Raising a lower bound with dressed operators: 7 electrons in 6 orbitals of the radical cation of N-methylacetamide

C₃H₇NO⁺, the radical cation of N-methylacetamide (SMILES CNC(C)=O, with its heavy atoms numbered from the left). Bond lengths in Å: C3–O 1.20; N–H9 1.02. We keep 7 electrons in 6 atom-centred combinations of ROHF/6-31G orbitals of the doublet, and freeze the other 32. They are 1 = sp(N→H9), 2 = s(H9), 3 = sp(O), 4 = p(C3), 5 = p(O), 6 = p(N).

Let a_p and b_p remove an up and a down electron from orbital p, and E_pq = a_p†a_q + b_p†b_q. Then H = Σ h_pq E_pq + ½ Σ (pq|rs) (E_pq E_rs − δ_qr E_ps) is defined by these rounded integrals, with h_pq = h_qp and (pq|rs) = (qp|rs) = (rs|pq). Any others are set to zero. That can drop small repulsion integrals. With that and the rounding, this H is only a model of the active space. Energies are in millihartree.
h11 = −3213, h22 = −2269, h33 = −3580, h44 = −2531, h55 = −3234, h66 = −2828, h12 = −442, h13 = −9, h14 = −8, h15 = 1, h16 = −9, h23 = 9, h24 = −1, h25 = 1, h26 = 6, h34 = −1, h35 = 1, h36 = 4, h45 = −140, h46 = −84, h56 = −22
(11|11) = 955, (11|22) = 531, (11|33) = 195, (11|44) = 319, (11|55) = 210, (11|66) = 684, (22|22) = 809, (22|33) = 151, (22|44) = 233, (22|55) = 161, (22|66) = 391, (33|33) = 888, (33|44) = 326, (33|55) = 753, (33|66) = 202, (44|44) = 653, (44|55) = 372, (44|66) = 321, (55|55) = 813, (55|66) = 218, (66|66) = 659
(12|12) = 17, (16|16) = 73, (26|26) = 5, (34|34) = 4, (35|35) = 118, (45|45) = 5, (46|46) = 3
(11|45) = −5, (11|46) = −14, (11|56) = 8, (22|12) = 35, (22|16) = −2, (22|23) = −3, (22|26) = −9, (22|45) = −3, (22|46) = −4, (22|56) = 2, (33|12) = −3, (33|13) = −5, (33|16) = −2, (33|45) = −19, (33|46) = −5, (33|56) = 10, (44|12) = −2, (44|13) = 4, (44|16) = −4, (44|45) = −7, (44|46) = −8, (44|56) = 2, (55|12) = −3, (55|16) = −2, (55|45) = −12, (55|46) = −6, (55|56) = 11, (66|12) = −13, (66|13) = 2, (66|16) = 8, (66|26) = 3, (66|45) = −4, (66|46) = −9, (66|56) = 7
(14|16) = −5, (16|26) = 4, (34|35) = −10, (35|36) = 2

E₀ is the lowest energy of this finite-basis H for 7 electrons with total spin 1/2. ⟨H⟩ is linear in the moments γ_pq = ⟨E_pq⟩ and Γ(pq|rs) = ⟨E_pq E_rs⟩ − δ_qr γ_ps, the spin-free one- and two-electron reduced density matrices (RDMs). As H is real, we can take the state to be real, with γ_pq = γ_qp and Γ(pq|rs) = Γ(rs|pq) = Γ(qp|sr). Minimizing ⟨H⟩ over all values of the moments that meet a chosen set of necessary conditions is a semidefinite program, and gives a lower bound (the variational 2-RDM method, or bootstrap).

Our operators are the excitations E_pq, the triplet excitations M_pq = √6 b_p†a_q, the singlet pairs S_pq = b_q a_p + b_p a_q, the triplet pairs T_pq = √6 a_q a_p, the hole pairs S† and T†, and c_p = √2 a_p and c†. The square roots only clear fractions. Averaging a state over all directions of its spin leaves γ and Γ unchanged, so we always do so, for trial states too. Then γ and Γ determine the averages of our operators' products. Normal ordering gives
⟨S_pq†S_rs⟩ = Γ(pr|qs) + Γ(ps|qr)
⟨T_pq†T_rs⟩ = Γ(pr|qs) − Γ(ps|qr)
For holes, add 2δ_pq w_rs + 2δ_rs w_pq − δ_ps w_rq − δ_rq w_ps to each Γ(pq|rs), where w = δ − γ.

The N-representability conditions that we impose are:
- Sum rules, two for the number of electrons and one for the total spin: Σ γ_pp = 7, Σ_r Γ(pq|rr) = 6γ_pq and Σ Γ(pq|qp) = −12.
- Box bounds: 0 ≤ γ_pp ≤ 2, 0 ≤ Γ(pp|qq) ≤ 4, and any other γ is within ±1 and Γ within ±2.
- ⟨A†A⟩ ≥ 0 for each single operator A above.
- The square O†O has ⟨O†O⟩ ≥ 0 for every real combination O of the operators in a chosen basis, so that their moment matrix ⟨A†B⟩ is positive semidefinite. It has a block for each type of operator, and the constant 1 counts as type E. Complete blocks give the P (S, T), Q (S†, T†) and G (E, M) conditions.

This H is small enough to diagonalize, so we do that first. To make a trial state, we take the main kets of the exact lowest state, and optimize and round their amplitudes. This trial state, which we don't normalize, gives an upper bound. In its kets, pq creates the singlet pair a_p†b_q† + a_q†b_p†, pp creates a_p†b_p†, and a lone p creates a_p†.
ψ = 50|11 33 45 6⟩ + 50|11 33 55 6⟩ + 42|12 33 45 6⟩ + 41|12 33 55 6⟩ + 28|11 33 44 6⟩ + 24|12 33 44 6⟩ − 23|11 33 66 5⟩ + 22|22 33 45 6⟩ − 21|12 33 66 5⟩ + 21|22 33 55 6⟩ − 18|11 33 44 5⟩ − 17|11 33 46 5⟩ + 14|11 33 55 4⟩ − 14|12 33 46 5⟩ − 13|12 33 44 5⟩ + 13|22 33 44 6⟩ − 13|22 33 66 5⟩ + 10|12 33 55 4⟩ − 9|11 33 66 4⟩ − 8|12 33 66 4⟩ − 8|22 33 46 5⟩ − 6|22 33 44 5⟩ + 5|22 33 55 4⟩ − 5|22 33 66 4⟩ − 3|11 44 55 6⟩ + 3|16 33 45 2⟩ + 3|16 33 55 2⟩ − 2|12 44 55 6⟩ + 2|16 33 44 2⟩ − |11 33 45 2⟩ − |11 33 55 2⟩ + |12 55 66 4⟩ − |22 44 55 6⟩
Its energy is U ≈ −14905.102, and its correlation energy, counted from the determinant of its most occupied natural orbitals, is 62. The orbitals hold 1.32, 0.68, 2.00, 0.83, 1.15 and 1.02 electrons. By the gap we mean U minus the lower bound, and by a gain or loss a rise or fall of the lower bound. We also solve with complete blocks beforehand, and use that bound and E₀ to judge our progress and decide when to stop.

We start with these operators in the basis:
Complete blocks: E, M
The bound is then −14926.70.

The solver's cost grows with the size of the moment matrix, so here we add dressed operators: fixed combinations of up to 7 terms, each of which takes only one row. To find candidates, we take the matrix that each block would have if it were complete, as 1 − θ times its value at the minimizer plus θ times its value in ψ. We search it for small submatrices with a negative eigenvalue, and round the lowest eigenvectors of the most promising. There are three ways to use each: imposing only its own square, adding it to the basis as one operator, so that it can mix with the others in its block, and adding each of its terms separately. Each way includes the one before. At each step we try each candidate as one operator, and keep the one that gains most. Afterwards we compare the three ways for the winner and a random sample of the others. Choices are made before rounding, and ties or very near ties are broken arbitrarily. Gains, losses and computed bounds follow from the rounded gaps, so a very small gain or loss shows as zero. Moments, matrix entries, weights and other diagnostics are each rounded from unrounded values, so they can disagree in the last digits, or show as zero when small. Numbers are computed in floating point unless they are called proved. Proved bounds are rounded outwards, and the windows between them come from the printed numbers, as do percentages. By the minimizer we mean the optimal moments, taken near their analytic centre if they aren't unique.

The dual solution is a certificate: it writes ⟨H⟩ as the bound plus nonnegative terms, such as weighted squares. A term's slack is its value in ψ, so the slacks add up to the gap and show where the bound, or ψ, falls short. In a tight certificate, an operator's square can therefore have a large weight only if the operator nearly annihilates ψ. A certificate's split into squares isn't unique, so squares that we quote in different places can come from different splits.

Step 1. The gap is 21.60. We try 16 candidates, and show 5.
Slack in each block or other part of the certificate, leaving out any that rounds to zero: single operators 0.1, E 10.2, M 11.3.
Terms with most slack, taking at most one from each block: the square of M64 − 0.58 M11 − 0.44 M22 − 0.44 M65 + … with weight 17 has 3.6; the square of E66 + 0.92 E11 + 0.86 E16 − 2.95 + … with weight 87 has 3.1.
The off-diagonal moments that lower the minimizer's energy most, relative to ψ, are γ46 = 0.43 (0.38 in ψ; coefficient −168 in ⟨H⟩, counting every term with this moment), Γ(35|35) = −0.09 (−0.01 in ψ; coefficient 118 in ⟨H⟩), Γ(16|16) = −0.10 (0.00 in ψ; coefficient 73 in ⟨H⟩) and Γ(11|46) = 0.58 (0.50 in ψ; coefficient −28 in ⟨H⟩).
The minimizer has γ45 = 0.75 (0.81 in ψ; coefficient −280 in ⟨H⟩) and γ46 = 0.43 (0.38 in ψ; coefficient −168 in ⟨H⟩). For A = T35†, B = T34† and C = T36†,
⟨A†A⟩ = 6 − 3γ33 − 3γ55 + Γ(33|55) − Γ(35|53) = 0.003
⟨A†B⟩ = −3γ45 + Γ(33|45) − Γ(34|53) = 0.015, ⟨B†B⟩ = 6 − 3γ33 − 3γ44 + Γ(33|44) − Γ(34|43) = 0.021
⟨A†C⟩ = −3γ56 + Γ(33|56) − Γ(35|63) = 0.010, ⟨B†C⟩ = −3γ46 + Γ(33|46) − Γ(34|63) = −0.008, ⟨C†C⟩ = 6 − 3γ33 − 3γ66 + Γ(33|66) − Γ(36|63) = 0.019
So O = A − 0.6B − 0.5C has ⟨O†O⟩ = −0.017, against 0.0003 in ψ.
θ | O | ⟨O†O⟩ | in ψ | gain from its square | as one operator | as separate terms
0.7 | S66† + 0.9 S55† + 0.6 S45† + 0.5 S33† + 0.4 S46† + 0.3 S44† | −1.2 | 0.01 | 3.16 | 3.16 | 9.62
0 | T12 + 0.04 T26 + 0.02 T23 | −0.0029 | 0.0048 | 0.07 | 0.07 | 0.07
0 | T12 + 0.04 T26 | −0.0021 | 0.0040 | 0.04 | 0.04 | 0.04
0 | T35† − 0.6 T34† − 0.5 T36† | −0.017 | 0.0003 | 0.24 | 0.24 | 0.27
0.7 | T35† − 0.6 T34† | −0.0077 | 0.00007 | 0.09 | 0.09 | 0.12
We keep S66† + 0.9 S55† + 0.6 S45† + 0.5 S33† + 0.4 S46† + 0.3 S44†. The operator S44† + 1.2 S45† puts an electron into the bonding combination of p(C3) and p(O), φ4 + 1.2φ5 (where φ_p is orbital p), which already holds 1.82 electrons. So its square averages to only 0.36 in ψ, against 1.0 for S44† alone.

Step 2. The gap is 18.44. We try 16 candidates, and show 5.
The minimizer has Γ(12|21) = 0.541 (0.520 in ψ; coefficient 17 in ⟨H⟩). For A = T12 and B = T26,
⟨A†A⟩ = Γ(11|22) − Γ(12|21) = 0
⟨A†B⟩ = Γ(12|26) − Γ(16|22) = −0.046, ⟨B†B⟩ = Γ(22|66) − Γ(26|62) = 1.08
So O = A + 0.04B has ⟨O†O⟩ = −0.0020, against 0.0040 in ψ.
θ | O | ⟨O†O⟩ | in ψ | gain from its square | as one operator | as separate terms
0 | S33† + 0.5 S55† | −0.095 | 0.051 | 1.73 | 1.76 | 4.27
0 | S66† + 0.7 S11† − 0.5 S33† + 0.3 S12† + 0.3 S46† | −0.43 | 0.024 | 2.23 | 2.47 | 7.38
0 | S66† − 0.8 S33† + 0.4 S46† | −0.24 | 0.004 | 0.70 | 4.41 | 5.02
0 | T12 + 0.04 T26 | −0.0020 | 0.0040 | 0.03 | 0.03 | 0.03
0 | T12 + 0.04 T26 + 0.01 T13 | −0.0027 | 0.0044 | 0.04 | 0.04 | 0.04
We keep S66† − 0.8 S33† + 0.4 S46†. Since S33† puts an electron into the nearly full sp(O), it nearly annihilates ψ, and its square averages to only 0.0027 there.

Step 3. The gap is 14.03. We try 14 candidates, and show 5.
Terms with most slack: the square of E16 + 0.75 E61 − 0.73 E62 + 0.59 E26 + … with weight 83 has 2.9; the square of M62 − 0.8 M16 − 0.62 M26 − 0.56 M61 + … with weight 20 has 2.4.
Off the diagonal, the energy is lowered most by Γ(16|16) = −0.10 (0.00 in ψ; coefficient 73 in ⟨H⟩), γ46 = 0.403 (0.378 in ψ; coefficient −168 in ⟨H⟩), Γ(11|46) = 0.54 (0.50 in ψ; coefficient −28 in ⟨H⟩) and Γ(33|56) = 0.06 (0.11 in ψ; coefficient 20 in ⟨H⟩).
The minimizer has Γ(16|16) = −0.10 (0.00 in ψ; coefficient 73 in ⟨H⟩). For A = S11†, B = S66† and C = S12†,
⟨A†A⟩ = 4 − 4γ11 + 2Γ(11|11) = 0.29
⟨A†B⟩ = 2Γ(16|16) = −0.20, ⟨B†B⟩ = 4 − 4γ66 + 2Γ(66|66) = 0.12
⟨A†C⟩ = −2γ12 + 2Γ(11|12) = −0.56, ⟨B†C⟩ = 2Γ(16|26) = −0.05, ⟨C†C⟩ = 2 − γ11 − γ22 + Γ(11|22) + Γ(12|21) = 1.08
So O = A + 0.8B + 0.5C has ⟨O†O⟩ = −0.28, against 0.10 in ψ.
θ | O | ⟨O†O⟩ | in ψ | gain from its square | as one operator | as separate terms
0 | S44 − 0.6 S56 − 0.4 S55 | −0.073 | 0.013 | 2.47 | 2.47 | 2.56
0 | S11† + 0.8 S66† + 0.5 S12† | −0.28 | 0.10 | 1.77 | 1.90 | 2.50
0.7 | S66† + 0.9 S11† + 0.5 S12† + 0.4 S46† | −0.38 | 0.008 | 2.10 | 2.11 | 2.97
0 | S11† + S66† + 0.5 S12† − 0.5 S56† | −0.47 | 0.049 | 1.90 | 1.97 | 2.86
0 | T35† − 0.7 T36† + 0.6 T34† − 0.5 T12† | −0.00036 | 0.0021 | 0.00 | 0.00 | 0.00
We keep S44 − 0.6 S56 − 0.4 S55. To see why S44 and S55 go together, note that S44|12 33 44 6⟩ = S55|12 33 55 6⟩. These kets have amplitudes 24 and 41 in ψ, so they cancel in S44 − 0.59 S55. Its square averages to 0.12 in ψ, against 0.37 for S44 alone.

Step 4. The gap is 11.56. We try 15 candidates, and show 6.
The minimizer has Γ(12|21) = 0.539 (0.520 in ψ; coefficient 17 in ⟨H⟩). For A = T12, B = T26 and C = T13,
⟨A†A⟩ = Γ(11|22) − Γ(12|21) = 0
⟨A†B⟩ = Γ(12|26) − Γ(16|22) = −0.053, ⟨B†B⟩ = Γ(22|66) − Γ(26|62) = 1.04
⟨A†C⟩ = Γ(11|23) − Γ(12|31) = −0.07, ⟨B†C⟩ = Γ(12|36) − Γ(16|32) = −0.01, ⟨C†C⟩ = Γ(11|33) − Γ(13|31) = 3.94
So O = A + 0.05B + 0.02C has ⟨O†O⟩ = −0.0039, against 0.0063 in ψ.
θ | O | ⟨O†O⟩ | in ψ | gain from its square | as one operator | as separate terms
0 | S66 + 0.8 S22 − 0.7 S12 − 0.5 S46 + 0.4 S11 + 0.2 S55 | −0.25 | 0.082 | 0.26 | 0.30 | 0.71
0.7 | S11† + S66† + 0.5 S12† − 0.4 S56† + 0.2 S46† + 0.2 S55† | −0.45 | 0.008 | 1.39 | 1.67 | 3.23
0 | S11† + 0.9 S66† + 0.5 S12† − 0.5 S56† | −0.37 | 0.036 | 1.68 | 1.77 | 2.56
0 | S66† + 0.8 S12† + 0.7 S22† + 0.3 S46† | −0.24 | 0.024 | 1.99 | 2.02 | 2.63
0 | T12 + 0.05 T26 + 0.02 T13 | −0.0039 | 0.0063 | 0.16 | 0.16 | 0.16
0 | T35† − 0.7 T36† − 0.6 T12† + 0.5 T34† − 0.2 T45† + 0.1 T56† | −0.0029 | 0.0042 | 0.00 | 0.00 | 0.01
We keep S66† + 0.8 S12† + 0.7 S22† + 0.3 S46†. The operator S22† + 1.4 S12† puts an electron into the bonding combination of s(H9) and sp(N→H9), φ2 + 1.4φ1, which already holds 1.98 electrons. So its square averages to only 0.032 in ψ, against 1.6 for S22† alone.

Step 5. The gap is 9.54. We try 14 candidates, and show 5.
Terms with most slack: the square of E16 − 0.69 E62 + 0.61 E61 + 0.54 E26 + … with weight 74 has 2.2; the square of M22 + 0.43 M11 + 0.41 M12 − 0.32 M44 + … with weight 46 has 1.0.
Off the diagonal, the energy is lowered most by γ46 = 0.408 (0.378 in ψ; coefficient −168 in ⟨H⟩), Γ(16|16) = −0.04 (0.00 in ψ; coefficient 73 in ⟨H⟩), Γ(35|35) = −0.026 (−0.014 in ψ; coefficient 118 in ⟨H⟩) and Γ(11|46) = 0.54 (0.50 in ψ; coefficient −28 in ⟨H⟩).
The minimizer has Γ(12|21) = 0.532 (0.520 in ψ; coefficient 17 in ⟨H⟩). For A = T12 and B = T26,
⟨A†A⟩ = Γ(11|22) − Γ(12|21) = 0
⟨A†B⟩ = Γ(12|26) − Γ(16|22) = −0.050, ⟨B†B⟩ = Γ(22|66) − Γ(26|62) = 1.00
So O = A + 0.05B has ⟨O†O⟩ = −0.0025, against 0.0047 in ψ.
θ | O | ⟨O†O⟩ | in ψ | gain from its square | as one operator | as separate terms
0 | S22 + S66 + 0.7 S55 − 0.5 S12 − 0.5 S45 − 0.4 S46 | −0.24 | 0.019 | 0.07 | 0.10 | 0.49
0 | S11† + 0.5 S12† + 0.5 S56† | −0.035 | 0.049 | 0.08 | 0.28 | 0.56
0 | S33† + 0.2 S55† | −0.0090 | 0.0038 | 0.28 | 0.40 | 0.75
0 | T12 + 0.05 T26 | −0.0025 | 0.0047 | 0.06 | 0.06 | 0.06
0 | T12 − 0.07 T46 + 0.05 T26 + 0.04 T56 + 0.02 T13 | −0.0044 | 0.0070 | 0.11 | 0.11 | 0.12
We keep S33† + 0.2 S55†. Note that S33†|12 44 55 6⟩ = S55†|12 33 44 6⟩. These kets have amplitudes −2 and 24 in ψ, so they cancel in S33† + 0.083 S55†. Its square averages to 0.00020 in ψ, against 0.0027 for S33† alone.

Step 6. The gap is 9.14. We try 16 candidates, and show 6.
The minimizer has Γ(15|16) = −0.029 (0.000 in ψ; coefficient 0 in ⟨H⟩) and Γ(11|11) = 0.785 (0.796 in ψ). For A = S11†, B = S12† and C = S56†,
⟨A†A⟩ = 4 − 4γ11 + 2Γ(11|11) = 0.301
⟨A†B⟩ = −2γ12 + 2Γ(11|12) = −0.560, ⟨B†B⟩ = 2 − γ11 − γ22 + Γ(11|22) + Γ(12|21) = 1.07
⟨A†C⟩ = 2Γ(15|16) = −0.057, ⟨B†C⟩ = Γ(15|26) + Γ(16|25) = −0.043, ⟨C†C⟩ = 2 − γ55 − γ66 + Γ(55|66) + Γ(56|65) = 0.17
So O = A + 0.5B + 0.4C has ⟨O†O⟩ = −0.027, against 0.033 in ψ.
θ | O | ⟨O†O⟩ | in ψ | gain from its square | as one operator | as separate terms
0 | S66 + 0.9 S22 + 0.5 S55 − 0.4 S12 − 0.4 S45 − 0.4 S46 | −0.16 | 0.024 | 0.11 | 0.16 | 0.53
0.7 | S66 + 0.9 S22 − 0.5 S12 − 0.5 S46 + 0.5 S55 − 0.4 S45 | −0.17 | 0.005 | 0.10 | 0.15 | 0.53
0 | S11† − 0.6 S44† + 0.5 S12† + 0.5 S56† − 0.4 S45† − 0.3 S46† | −0.086 | 0.057 | 0.10 | 0.13 | 1.46
0.7 | S55† − 0.7 S44† − 0.6 S46† − 0.5 S66† | −0.045 | 0.0032 | 0.10 | 0.17 | 0.71
0 | S11† + 0.5 S12† + 0.4 S56† | −0.027 | 0.033 | 0.10 | 0.37 | 0.60
0.7 | T35† − 0.3 T36† | −0.0013 | 0.00017 | 0.04 | 0.04 | 0.04
We keep S11† + 0.5 S12† + 0.4 S56†. The operator S12† + 1.4 S11† puts an electron into the bonding combination of s(H9) and sp(N→H9), φ2 + 1.4φ1, which already holds 1.98 electrons. So its square averages to only 0.058 in ψ, against 1.0 for S12† alone.

Step 7. The gap is 8.77. We try 16 candidates, and show 6.
Slack by part: single operators 0.1, E 4.0, M 3.0, S 0.8, S† 0.9.
The minimizer has γ46 = 0.399 (0.378 in ψ; coefficient −168 in ⟨H⟩) and γ44 = 0.852 (0.833 in ψ). For A = S55†, B = S44†, C = S46† and D = S66†,
⟨A†A⟩ = 4 − 4γ55 + 2Γ(55|55) = 0.312
⟨A†B⟩ = 2Γ(45|45) = 0.469, ⟨B†B⟩ = 4 − 4γ44 + 2Γ(44|44) = 0.977
⟨A†C⟩ = 2Γ(45|65) = 0.022, ⟨B†C⟩ = −2γ46 + 2Γ(44|46) = −0.491, ⟨C†C⟩ = 2 − γ44 − γ66 + Γ(44|66) + Γ(46|64) = 0.837
⟨A†D⟩ = 2Γ(56|56) = −0.062, ⟨B†D⟩ = 2Γ(46|46) = 0.110, ⟨C†D⟩ = −2γ46 + 2Γ(46|66) = −0.376, ⟨D†D⟩ = 4 − 4γ66 + 2Γ(66|66) = 0.179
So O = A − 0.8B − 0.8C − 0.8D has ⟨O†O⟩ = −0.068, against 0.013 in ψ.
θ | O | ⟨O†O⟩ | in ψ | gain from its square | as one operator | as separate terms
0 | S22 + S66 − 0.5 S12 − 0.5 S46 | −0.13 | 0.014 | 0.22 | 0.23 | 0.36
0.7 | S22 + 0.9 S66 − 0.5 S12 − 0.5 S46 | −0.12 | 0.008 | 0.23 | 0.24 | 0.36
0 | S22 + 0.9 S66 + 0.6 S55 − 0.5 S12 − 0.4 S45 − 0.4 S46 | −0.22 | 0.016 | 0.08 | 0.11 | 0.60
0 | S55† − 0.8 S44† − 0.8 S46† − 0.8 S66† | −0.068 | 0.013 | 0.08 | 0.13 | 0.55
0.7 | T35† − 0.3 T36† | −0.0013 | 0.00017 | 0.04 | 0.04 | 0.04
0 | T35† − 0.5 T12† − 0.5 T36† + 0.1 T45† + 0.05 T46† + 0.03 T15† | −0.0039 | 0.0030 | 0.00 | 0.00 | 0.05
We keep S22 + 0.9 S66 − 0.5 S12 − 0.5 S46. The operator S12 − 1.4 S22 takes an electron from the antibonding combination of sp(N→H9) and s(H9), φ1 − 1.4φ2, which holds only 0.017 electrons. So its square averages to only 0.058 in ψ, against 1.0 for S12 alone.

Step 8. The gap is 8.53. We try 18 candidates, and show 4.
The minimizer has γ46 = 0.401 (0.378 in ψ; coefficient −168 in ⟨H⟩) and γ44 = 0.849 (0.833 in ψ). For A = S55†, B = S66†, C = S44† and D = S46†,
⟨A†A⟩ = 4 − 4γ55 + 2Γ(55|55) = 0.311
⟨A†B⟩ = 2Γ(56|56) = −0.057, ⟨B†B⟩ = 4 − 4γ66 + 2Γ(66|66) = 0.177
⟨A†C⟩ = 2Γ(45|45) = 0.466, ⟨B†C⟩ = 2Γ(46|46) = 0.121, ⟨C†C⟩ = 4 − 4γ44 + 2Γ(44|44) = 0.984
⟨A†D⟩ = 2Γ(45|65) = 0.023, ⟨B†D⟩ = −2γ46 + 2Γ(46|66) = −0.379, ⟨C†D⟩ = −2γ46 + 2Γ(44|46) = −0.494, ⟨D†D⟩ = 2 − γ44 − γ66 + Γ(44|66) + Γ(46|64) = 0.839
So O = A − 0.9B − 0.8C − 0.8D has ⟨O†O⟩ = −0.063, against 0.014 in ψ.
θ | O | ⟨O†O⟩ | in ψ | gain from its square | as one operator | as separate terms
0 | S22 + 0.8 S55 − 0.6 S12 − 0.6 S45 + 0.3 S66 | −0.082 | 0.019 | 0.02 | 0.20 | 0.36
0 | S55† − 0.9 S66† − 0.8 S44† − 0.8 S46† | −0.063 | 0.014 | 0.06 | 0.08 | 0.44
0 | T35† − 0.5 T36† | −0.0018 | 0.00046 | 0.04 | 0.04 | 0.04
0.7 | T35† − 0.3 T36† | −0.0013 | 0.00017 | 0.04 | 0.04 | 0.04
We keep S22 + 0.8 S55 − 0.6 S12 − 0.6 S45 + 0.3 S66. The operator S45 − 0.8 S55 takes an electron from the antibonding combination of p(C3) and p(O), φ4 − 0.8φ5, which holds only 0.16 electrons. So its square averages to only 0.15 in ψ, against 1.2 for S45 alone.

Step 9. The gap is 8.33. We try 16 candidates, and show 4.
The minimizer has Γ(12|21) = 0.529 (0.520 in ψ; coefficient 17 in ⟨H⟩). For A = T12 and B = T16,
⟨A†A⟩ = Γ(11|22) − Γ(12|21) = 0
⟨A†B⟩ = Γ(11|26) − Γ(12|61) = −0.078, ⟨B†B⟩ = Γ(11|66) − Γ(16|61) = 2.08
So O = A + 0.04B has ⟨O†O⟩ = −0.0029, against 0.0054 in ψ.
θ | O | ⟨O†O⟩ | in ψ | gain from its square | as one operator | as separate terms
0 | S11† − 0.9 S44† + 0.6 S12† − 0.6 S46† + 0.6 S55† − 0.3 S45† | −0.11 | 0.032 | 0.06 | 0.10 | 1.02
0.7 | S55† + 0.9 S11† − 0.7 S44† + 0.5 S12† − 0.4 S46† | −0.076 | 0.0061 | 0.04 | 0.20 | 1.02
0 | T12 + 0.04 T16 | −0.0029 | 0.0054 | 0.09 | 0.09 | 0.09
0.7 | T35† − 0.3 T36† | −0.0013 | 0.00017 | 0.03 | 0.03 | 0.03
We keep S55† + 0.9 S11† − 0.7 S44† + 0.5 S12† − 0.4 S46†. Note that S11†|22 33 45 6⟩ = −S12†|12 33 45 6⟩. These kets have amplitudes 22 and 42 in ψ, so they cancel in S11† + 0.52 S12†. Its square averages to 0.0015 in ψ, against 0.31 for S11† alone.

Step 10. The gap is 8.13. We try 17 candidates, and show 5.
The minimizer has Γ(12|21) = 0.529 (0.520 in ψ; coefficient 17 in ⟨H⟩). For A = T12 and B = T26,
⟨A†A⟩ = Γ(11|22) − Γ(12|21) = 0
⟨A†B⟩ = Γ(12|26) − Γ(16|22) = −0.054, ⟨B†B⟩ = Γ(22|66) − Γ(26|62) = 0.99
So O = A + 0.05B has ⟨O†O⟩ = −0.0029, against 0.0047 in ψ.
θ | O | ⟨O†O⟩ | in ψ | gain from its square | as one operator | as separate terms
0.7 | S22 − 0.6 S55 + 0.59 S45 − 0.54 S12 − 0.3 S56 + 0.1 S46 − 0.01 S33 | −0.021 | 0.0031 | 0.02 | 0.05 | 0.18
0 | S33† − S66† + 0.9 S56† − 0.6 S55† − 0.2 S16† − 0.2 S45† | −0.052 | 0.025 | 0.15 | 0.26 | 1.00
0 | S55† − 0.6 S44† − 0.4 S46† | −0.017 | 0.0028 | 0.08 | 0.22 | 0.71
0 | T12 + 0.05 T26 | −0.0029 | 0.0047 | 0.08 | 0.08 | 0.08
0 | T12 + 0.04 T16 + 0.02 T13 | −0.0038 | 0.0070 | 0.11 | 0.11 | 0.12
We keep S33† − S66† + 0.9 S56† − 0.6 S55† − 0.2 S16† − 0.2 S45†. Note that S55†|12 33 44 6⟩ = −S45†|12 33 45 6⟩. These kets have amplitudes 24 and 42 in ψ, so they cancel in S55† + 0.57 S45†. Its square averages to 0.014 in ψ, against 0.31 for S55† alone.

Step 11. The gap is 7.87. We try 17 candidates, and show 5.
The minimizer has Γ(33|56) = 0.120 (0.111 in ψ; coefficient 20 in ⟨H⟩) and Γ(35|63) = −0.060 (−0.055 in ψ; coefficient 4 in ⟨H⟩). For A = T35† and B = T36†,
⟨A†A⟩ = 6 − 3γ33 − 3γ55 + Γ(33|55) − Γ(35|53) = 0
⟨A†B⟩ = −3γ56 + Γ(33|56) − Γ(35|63) = 0.0031, ⟨B†B⟩ = 6 − 3γ33 − 3γ66 + Γ(33|66) − Γ(36|63) = 0.0036
So O = A − 0.6B has ⟨O†O⟩ = −0.0024, against 0.00066 in ψ.
θ | O | ⟨O†O⟩ | in ψ | gain from its square | as one operator | as separate terms
0.7 | S55† − 0.63 S44† − 0.4 S46† | −0.020 | 0.0014 | 0.17 | 0.38 | 0.71
0.7 | S55† − 0.6 S44† − 0.5 S11† − 0.4 S16† − 0.36 S46† − 0.3 S12† − 0.2 S26† | −0.046 | 0.0056 | 0.13 | 0.42 | 0.93
0 | S55† − 0.7 S11† − 0.6 S44† − 0.4 S12† − 0.3 S46† | −0.039 | 0.0053 | 0.21 | 0.38 | 0.74
0.7 | T35† − 0.3 T36† | −0.0015 | 0.00017 | 0.05 | 0.05 | 0.05
0 | T35† − 0.6 T36† | −0.0024 | 0.00066 | 0.03 | 0.03 | 0.05
We keep S55† − 0.6 S44† − 0.5 S11† − 0.4 S16† − 0.36 S46† − 0.3 S12† − 0.2 S26†. Note that S16†|12 33 45 6⟩ = −S26†|11 33 45 6⟩ and S16†|16 33 45 2⟩ = 2 S26†|11 33 45 6⟩. In ψ, |12 33 45 6⟩, |16 33 45 2⟩ and |11 33 45 6⟩ have amplitudes 42, 3 and 50, so they cancel in S16† + 0.72 S26†. Its square averages to 0.016 in ψ, against 0.28 for S16† alone.

With 11 dressed operators, the bound is −14912.55 and the gap is 7.45. We stop here, because the gap meets our target of 7.48. We did try 16 more candidates, which would have gained up to 0.12, but we leave them out. The operators' squares alone would leave a gap of 9.03, and their separate terms (20 operators) would leave 6.79.
For comparison, a greedy search with up to 11 plain operators, which also adds many operators at once and prunes them, picks these, with the gap after each: S33† and S55† → 16.73; S45†, S46† and S66† → 12.46; S11† → 11.23; S12† → 10.14; S44, S55 and S56 → 8.34; S44† → 8.07.

Completing every block, which gives all of P, Q and G, would leave a gap of 6.38. Adding the T1 and T2 conditions as well, ⟨O†O + OO†⟩ ≥ 0 for every cubic O, would leave 1.368.

The sum-of-squares certificate for the conditions that we chose, rounded to rational numbers and verified in exact arithmetic, proves E₀ ≥ −14912.56. These are some of its main squares:
weight | operator | slack
712 | E22 + 0.61 E11 + 0.38 E66 − 2 + … | 0.5
376 | E11 + 0.6 E66 − 0.56 E12 − 1.74 + … | 0.5
74 | M12 + 0.64 M22 − 0.33 M21 − 0.3 M11 + … | 0.4
43 | M11 + 0.59 M22 + 0.34 M21 − 0.16 M33 + … | 0.5
37 | M54 − 0.77 M45 + 0.59 M44 − 0.55 M55 + … | 0.6
24 | M22 − 0.83 M21 + 0.3 M31 + 0.25 M32 + … | 0.4

With the trial state, we have proved −14912.56 ≤ E₀ ≤ −14905.10, a window of 7.46, or 12% of ψ's correlation energy. Our earlier diagonalization gave E₀ ≈ −14906.12, so the lower bound is off by 6.44 and the upper by 1.02.